A sum of squares for the transverse-field Ising model on a graph of six sites and seven bonds

Each site has a spin ½ with Pauli matrices X, Y, Z, and a string is a product of these. Enclose the lowest eigenvalue E₀ of
  (a) H = 2Z₁Z₂ + 2Z₂Z₃ + 2Z₂Z₄ + 2Z₃Z₄ + 2Z₃Z₅ + 2Z₄Z₅ + 2Z₅Z₆ − X₁ − X₂ − X₃ − X₄ − X₅ − X₆
  (b) H = −3Z₁Z₂ − Z₂Z₃ − Z₂Z₄ − Z₃Z₄ − Z₃Z₅ − Z₄Z₅ − 3Z₅Z₆ − X₁ − 4X₂ − 4X₃ − 4X₄ − 4X₅ − X₆

Bounds are rounded outwards (lower ones down, upper ones up). Unless stated otherwise, percentages come from the rounded numbers as printed.

(a) Giving each term its own lowest eigenvalue, E₀ ≥ −20. The aim is to write the energy as a constant plus squares A†A, whose means cannot be negative. H is unchanged by the site permutations (3 4) and (1 6)(2 5). Average the ground state over the group that these generate, and write ≃ between operators that then have equal means. Then H ≃ 4Z₁Z₂ + 8Z₂Z₃ + 2Z₃Z₄ − 2X₁ − 2X₂ − 2X₃. In A†A, two strings with real coefficients leave a cross term only if they commute, and a relative factor i reverses that. Take
  A₁ = Z₃Z₄ + X₂ − 2X₄ + 2iY₄Z₅
    A₁†A₁ = 10 + 2X₂Z₃Z₄ + 4Z₃X₄Z₅ − 4X₂X₄ + 8Z₄Z₅ ≃ 10 + 2X₂Z₃Z₄ + 4Z₂Z₃X₄ − 4X₂X₃ + 8Z₂Z₃
  A₂ = 9 + 8Z₅Z₆ − 4X₆
    A₂² = 161 + 144Z₅Z₆ − 72X₆ ≃ 161 + 144Z₁Z₂ − 72X₁
  A₃ = 7 + 4Z₂Z₃ + 2Z₂Z₄ + Z₃Z₄ − 2X₂ − 2X₃
    A₃² = 78 + 60Z₂Z₃ + 36Z₂Z₄ + 30Z₃Z₄ − 28X₂ − 28X₃ − 8Z₂X₃Z₄ − 4X₂Z₃Z₄ + 8X₂X₃ ≃ 78 + 96Z₂Z₃ + 30Z₃Z₄ − 28X₂ − 28X₃ − 8Z₂Z₃X₄ − 4X₂Z₃Z₄ + 8X₂X₃
Let W = 10A₁†A₁ + 2A₂² + 5A₃², and compare it with the energy term by term:
operator | coefficient in W | in 72H
Z₁Z₂ | 2·144 = 288 | 288
Z₂Z₃ | 10·8 + 5·96 = 560 | 576
Z₃Z₄ | 5·30 = 150 | 144
X₁ | 2·(−72) = −144 | −144
X₂ | 5·(−28) = −140 | −144
X₃ | 5·(−28) = −140 | −144
X₂Z₃Z₄ | 10·2 + 5·(−4) = 0 | 0
Z₂Z₃X₄ | 10·4 + 5·(−8) = 0 | 0
X₂X₃ | 10·(−4) + 5·8 = 0 | 0
1 | 10·10 + 2·161 + 5·78 = 812 | 0
So 72H ≃ W − 812 + 16Z₂Z₃ − 6Z₃Z₄ − 4X₂ − 4X₃. As ⟨W⟩ ≥ 0 and no string's mean exceeds 1 in size, E₀ ≥ (−812 − 16 − 6 − 4 − 4)/72 = −421/36 ≥ −11.6945.

For an upper bound, take these blocks side by side (unnormalized, with Z = 1 on ↑):
  4|↑⟩ + |↓⟩ on site 1, with ⟨X₁⟩ = 8/17, ⟨Z₁⟩ = 15/17
  |↑⟩ + 7|↓⟩ on site 2, with ⟨X₂⟩ = 7/25, ⟨Z₂⟩ = −24/25
  4|↑⟩ + |↓⟩ on site 3, with ⟨X₃⟩ = 8/17, ⟨Z₃⟩ = 15/17
  4|↑⟩ + |↓⟩ on site 4, with ⟨X₄⟩ = 8/17, ⟨Z₄⟩ = 15/17
  |↑⟩ + 7|↓⟩ on site 5, with ⟨X₅⟩ = 7/25, ⟨Z₅⟩ = −24/25
  4|↑⟩ + |↓⟩ on site 6, with ⟨X₆⟩ = 8/17, ⟨Z₆⟩ = 15/17
A term's mean is the product of its parts' means in the blocks. This gives ⟨H⟩ = 2·(15/17)·(−24/25) + 2·(−24/25)·(15/17) + 2·(−24/25)·(15/17) + 2·(15/17)·(15/17) + 2·(15/17)·(−24/25) + 2·(15/17)·(−24/25) + 2·(−24/25)·(15/17) − 8/17 − 7/25 − 8/17 − 8/17 − 7/25 − 8/17 ≤ −11.0499.

Hence −11.6945 ≤ E₀ ≤ −11.0499, a gap of 5.8% of the trial energy's depth below the spectrum's mean (at 0). Numerically (uncertified) E₀ ≈ −11.1671, so the lower bound has 82% of the slack. Of the unrounded lower bound's slack in the ground state, in shares rounded to add up, the squares in turn hold 26%, 12%, 39%, and the leftover terms 23%.

(b) Term by term, E₀ ≥ −29. Average as before. Then H ≃ −6Z₁Z₂ − 4Z₂Z₃ − Z₃Z₄ − 2X₁ − 8X₂ − 8X₃. Take
  A₁ = 7 − 2Z₂Z₄ − Z₃Z₄ − 6X₄ − Z₄Z₆
    A₁² = 91 − 28Z₂Z₄ − 14Z₃Z₄ − 84X₄ − 14Z₄Z₆ + 4Z₂Z₃ + 4Z₂Z₆ + 2Z₃Z₆ ≃ 91 − 24Z₂Z₃ − 14Z₃Z₄ − 84X₃ − 12Z₁Z₃ + 4Z₁Z₅
  A₂ = 12 − Z₃Z₅ − Z₄Z₅ − 6Z₅Z₆ − 8X₅ + iZ₅Y₆
    A₂†A₂ = 247 − 24Z₃Z₅ − 24Z₄Z₅ − 144Z₅Z₆ − 192X₅ + 2Z₃Z₄ + 12Z₃Z₆ + 12Z₄Z₆ − 12X₆ − 16Y₅Y₆ ≃ 247 − 48Z₂Z₃ − 144Z₁Z₂ − 192X₂ + 2Z₃Z₄ + 24Z₁Z₃ − 12X₁ − 16Y₁Y₂
  A₃ = 4Z₁Z₂ − 2X₂ − 4iY₁Z₂ − Z₂Z₅
    A₃†A₃ = 37 − 32X₁ − 8Z₁Z₅ + 16Y₁Y₂
Let W = 2A₁² + A₂†A₂ + A₃†A₃:
operator | in W | in 24H
Z₁Z₂ | −144 | −144
Z₂Z₃ | 2·(−24) − 48 = −96 | −96
Z₃Z₄ | 2·(−14) + 2 = −26 | −24
X₁ | −12 − 32 = −44 | −48
X₂ | −192 | −192
X₃ | 2·(−84) = −168 | −192
Z₁Z₃ | 2·(−12) + 24 = 0 | 0
Z₁Z₅ | 2·4 − 8 = 0 | 0
Y₁Y₂ | −16 + 16 = 0 | 0
1 | 2·91 + 247 + 37 = 466 | 0
So 24H ≃ W − 466 + 2Z₃Z₄ − 4X₁ − 24X₃. Thus E₀ ≥ (−466 − 2 − 4 − 24)/24 = −62/3 ≥ −20.6667.

For an upper bound, take these blocks side by side:
  4|↑↑↑⟩ + 3|↑↑↓⟩ + 2|↑↓↑⟩ + 2|↑↓↓⟩ + 2|↓↑↑⟩ + 2|↓↑↓⟩ + 3|↓↓↑⟩ + 4|↓↓↓⟩ on sites 1, 2 and 3, with ⟨X₁⟩ = ⟨X₂⟩ = 28/33, ⟨Z₂⟩ = ⟨Z₃⟩ = 0, ⟨X₃⟩ = 32/33, ⟨Z₁Z₂⟩ = 17/33, ⟨Z₂Z₃⟩ = 7/33
  4|↑↑↑⟩ + 2|↑↑↓⟩ + 2|↑↓↑⟩ + 3|↑↓↓⟩ + 3|↓↑↑⟩ + 2|↓↑↓⟩ + 2|↓↓↑⟩ + 4|↓↓↓⟩ on sites 4, 5 and 6, with ⟨X₄⟩ = 32/33, ⟨Z₄⟩ = ⟨Z₅⟩ = 0, ⟨X₅⟩ = ⟨X₆⟩ = 28/33, ⟨Z₄Z₅⟩ = 7/33, ⟨Z₅Z₆⟩ = 17/33
This gives ⟨H⟩ = −3·(17/33) − 7/33 − 7/33 − 3·(17/33) − 28/33 − 4·(28/33) − 4·(32/33) − 4·(32/33) − 4·(28/33) − 28/33 = −652/33 ≤ −19.7575.

Hence −20.6667 ≤ E₀ ≤ −19.7575, a gap of 4.6% of the trial energy's depth below the spectrum's mean (at 0). Numerically E₀ ≈ −20.1027, so the lower bound has 62% of the slack. The squares hold 30%, 29%, 10%, and the leftover terms 31%.